Proving the ground-state spin of a dimer of σ-bonded four-orbital ions with seven electrons as the crystal field varies

The cluster has eight orbitals and seven electrons, with model parameters in eV:
- ions A and B: orbitals σ, a, b and c at ε = 0, with a, b and c raised by 0.5; U = 2, J = 0.3
Each atom has Σ εᵢnᵢ + U Σ nᵢ↑nᵢ↓, plus Kanamori's (U − 5J/2)nᵢnⱼ − 2J Sᵢ·Sⱼ + J(c†ᵢ↑c†ᵢ↓cⱼ↓cⱼ↑ + h.c.) for each pair of its orbitals. The hopping −t Σσ (c†ᵢσ cⱼσ + h.c.) has t = 0.8 for A(σ)–B(σ).

Let H(λ) be this Hamiltonian with λ eV added to the levels of A(a) and B(a). E(S) is the finite model's lowest energy with seven electrons and total spin S. Which spin is lowest at each point of 0 ≤ λ ≤ 1.5?

Lower bounds are rounded down, intervals where the spin is proved are rounded inwards, and those that contain a crossing outwards. Percentages come from the printed intervals.

Values on a grid prove nothing in between, but each E is a minimum of functions linear in λ, and so is concave. It therefore lies above the chord through any two lower bounds, between their points, and below the straight line ⟨H(λ)⟩ of any one trial state, whose slope is that state's occupation of the raised orbitals. The lower bounds below come from verified Cholesky factorizations (the numbers of multiplets are 2352 for S = 1/2 and 216 for S = 5/2; 15 s in all), and the lines from the lowest state at each point, rounded upwards.

λ | E(1/2) ≥ | line above E(1/2) | E(5/2) ≥ | line above E(5/2) | other spins ≥
0 | 11.7662 | 11.7663 + 1.7291λ | 11.9145 | 11.9146 + 1.0041λ | 11.8145
0.5 | 12.2674 | 11.7666 + 1.0019λ | 12.4159 | 11.9149 + 1.0022λ | 12.3158
0.8 | 12.5679 | 11.7669 + 1.0015λ | 12.5728 | 12.5597 + 0.0165λ | 12.6163
1 | 12.7682 | 11.7671 + 1.0013λ | 12.5758 | 12.5628 + 0.0132λ | 12.6755
1.5 | 12.7901 | 12.7776 + 0.0085λ | 12.5809 | 12.5689 + 0.0082λ | 12.6808

The lines above E(5/2) from λ = 1 and 1.5 meet at λ ≈ 1.220, at a height of 12.5789. The nearest rival chord, under the other spins, is at 12.6778 there and clears both ends too, so S = 5/2 on that whole interval. Between λ = 0.8 and 1, the chord under E(5/2) minus the line 11.7669 + 1.0015λ above E(1/2) goes from 0.0047 to −0.1926, which gives S = 1/2 from 0.8 up to 0.80476. Between λ = 1 and 0.8, the chord under E(1/2) minus the line 12.5628 + 0.0132λ above E(5/2) goes from 0.1922 to −0.00546, which gives S = 5/2 from 1 down to 0.806. The points were chosen one at a time, each near the middle of a long stretch that was still open. Using every interval's chords and the lines from its two ends, they decide this much:

point added | proved | share of the range left open
0 and 1.5 | S = 1/2 on (0, 0.04); S = 5/2 on (1.33, 1.5) | 86%
1 | S = 1/2 on (0, 0.33); S = 5/2 on (0.89, 1.5) | 37%
0.5 | S = 1/2 on (0, 0.67); S = 5/2 on (0.86, 1.5) | 13%
0.8 | S = 1/2 on (0, 0.80476); S = 5/2 on (0.80508, 1.5) | 0.021%

The doublet and the sextet cross somewhere in 0.80476 ≤ λ ≤ 0.80508. At λ = 0.8 their lines' slopes are 1.0015 and 0.0165, so raising λ favours the sextet.